Weighted Anderson clusters for a spin-(½, 1, ½) Heisenberg strip with three sites, two triangles and one pendant spin per cell

Each cell n ∈ ℤ has spins aₙ, bₙ and cₙ of lengths ½, 1 and ½ (ħ = 1), and

H = Σₙ [aₙ·bₙ + aₙ·aₙ₊₁ + aₙ·bₙ₊₁ + bₙ·aₙ₊₁ + bₙ·cₙ].

Bound the ground-state energy per cell, e, by sharing each coupling among its copies in a finite cluster, equally and then optimally.

Gaps come from the printed, rounded bounds.

If the translates of K add up to H, then e is at least K's lowest level. All bounds are verified and rounded outwards. On the consecutive sites a₁, b₁, c₁, a₂, b₂ (written a₁…b₂), equal shares give

K = (1/2) (a₁·b₁ + a₂·b₂) + a₁·a₂ + a₁·b₂ + b₁·a₂ + b₁·c₁.

The sectors of K begin at −3.081 for total spin ½ (6 multiplets), −2.095 for 3/2 (7), −0.364 for 5/2 (4) and 2.25 for 7/2 (1). So e ≥ −3.081.

On b₁…b₃, equal shares give

K = (1/2) (a₂·b₂ + a₃·b₃ + b₁·a₂ + b₂·a₃ + b₁·c₁ + b₂·c₂) + a₂·a₃ + a₂·b₃.

The lowest sectors of K begin at −2.529 for total spin 0 (13 multiplets), −2.796 for 1 (30), −2.281 for 2 (29) and −1.580 for 3 (17). So e ≥ −2.796.

The lowest multiplet has ⟨a₂·b₂⟩ = −0.38 and ⟨a₃·b₃⟩ = −0.62; ⟨b₁·a₂⟩ = −0.49 and ⟨b₂·a₃⟩ = −0.82; ⟨b₁·c₁⟩ = −0.981 and ⟨b₂·c₂⟩ = −0.955. To first order, moving part of a positive coupling to a copy with a higher mean raises the level. Optimizing and rounding gives

K = 0.8 a₂·b₂ + 0.2 a₃·b₃ + a₂·a₃ + a₂·b₃ + 0.75 b₁·a₂ + 0.25 b₂·a₃ + 0.4 b₁·c₁ + 0.6 b₂·c₂.

The lowest sectors of K begin at −2.232 for total spin 0, −2.670 for 1, −2.649 for 2 and −2.113 for 3. So e ≥ −2.670. This cluster's −2.667 in the table below uses the shares before rounding.

Matrix-product states of bond dimension χ give e ≤ −2.270 (χ = 2), −2.416 (χ = 4), −2.481 (χ = 8), −2.496 (χ = 16) and −2.501 (χ = 32 to 48). For 10 of the 17 clusters tried, picked by their results, the table has the lower bound with equal shares, that level's total spin, and the bound with optimized shares. A gap is the distance to −2.501 as a fraction of |e| ≈ 2.501.

cluster | spins | states | equal shares | total spin | gap | optimized | gap | time
a₁…b₂ | 5 | 72 | −3.081 | ½ | 23% | −3.073 | 23% | 0.02 s
a₁…c₂ | 6 | 144 | −3.073 | 0 | 23% | −3.073 | 23% | 0.02 s
b₁…b₃ | 7 | 432 | −2.796 | 1 | 12% | −2.667 | 6.6% | 0.07 s
c₁…a₄ | 8 | 576 | −2.838 | degenerate | 13% | −2.730 | 9.2% | 0.1 s
a₁…b₃ | 8 | 864 | −2.734 | ½ | 9.3% | −2.605 | 4.2% | 0.1 s
b₁…c₃ | 8 | 864 | −2.744 | ½ | 9.7% | −2.627 | 5.0% | 0.1 s
a₁…c₃ | 9 | 1728 | −2.733 | 0 | 9.3% | −2.600 | 4.0% | 0.2 s
b₁…b₄ | 10 | 5184 | −2.680 | 1 | 7.2% | −2.583 | 3.3% | 0.6 s
a₁…b₄ | 11 | 10368 | −2.672 | ½ | 6.8% | −2.569 | 2.7% | 1 s
b₁…c₄ | 11 | 10368 | −2.647 | ½ | 5.8% | −2.579 | 3.1% | 0.9 s

So −2.569 ≤ e ≤ −2.501. The lower bound comes from the row a₁…b₄, by a separate certificate that is not printed. Optimized, a₁…b₃ already beats the −2.647 of eleven spins with equal shares.

On a₁…b₄, the rounded shares below, listed from left to right, prove e ≥ −2.570. This cluster's −2.569 in the table above uses the shares before rounding. At the optimum, some state of the lowest level gives all copies of a term one mean. The means are uncertified.

term | copies' means at equal shares | new shares | common mean at the optimum | trial state
aₙ·bₙ | −0.56, −0.44, −0.43, −0.69 | 0.08, 0.49, 0.4, 0.03 | −0.547 | −0.632
aₙ·aₙ₊₁ | 0.20, 0.13, 0.21 | 0.43, 0.17, 0.4 | 0.191 | 0.201
aₙ·bₙ₊₁ | −0.80, −0.56, −0.81 | 0.19, 0.54, 0.27 | −0.653 | −0.581
bₙ·aₙ₊₁ | −0.74, −0.53, −0.74 | 0.43, 0.39, 0.18 | −0.646 | −0.581
bₙ·cₙ | −0.96, −0.91, −0.91 | 0.12, 0.43, 0.45 | −0.913 | −0.909

Periodic rings have the uncertified energies per cell −2.5852 for 3 cells (below [−2.569, −2.501]) and −2.5643 for 4 (inside).

With coupling J on bₙ·cₙ, the cluster b₁…b₃ has these rounded best shares. The upper bounds use χ ≤ 16.

J | equal-share bound | shares of aₙ·bₙ | bₙ·aₙ₊₁ | bₙ·cₙ | e ≥ | e ≤
0.25 | −2.093 | 0.79, 0.21 | 0.79, 0.21 | 0.08, 0.17 | −1.984 | −1.874
0.5 | −2.320 | 0.8, 0.2 | 0.78, 0.22 | 0.2, 0.3 | −2.202 | −2.061
1.5 | −3.284 | 0.8, 0.2 | 0.75, 0.25 | 0.6, 0.9 | −3.152 | −2.962
2 | −3.776 | 0.8, 0.2 | 0.75, 0.25 | 0.85, 1.15 | −3.640 | −3.440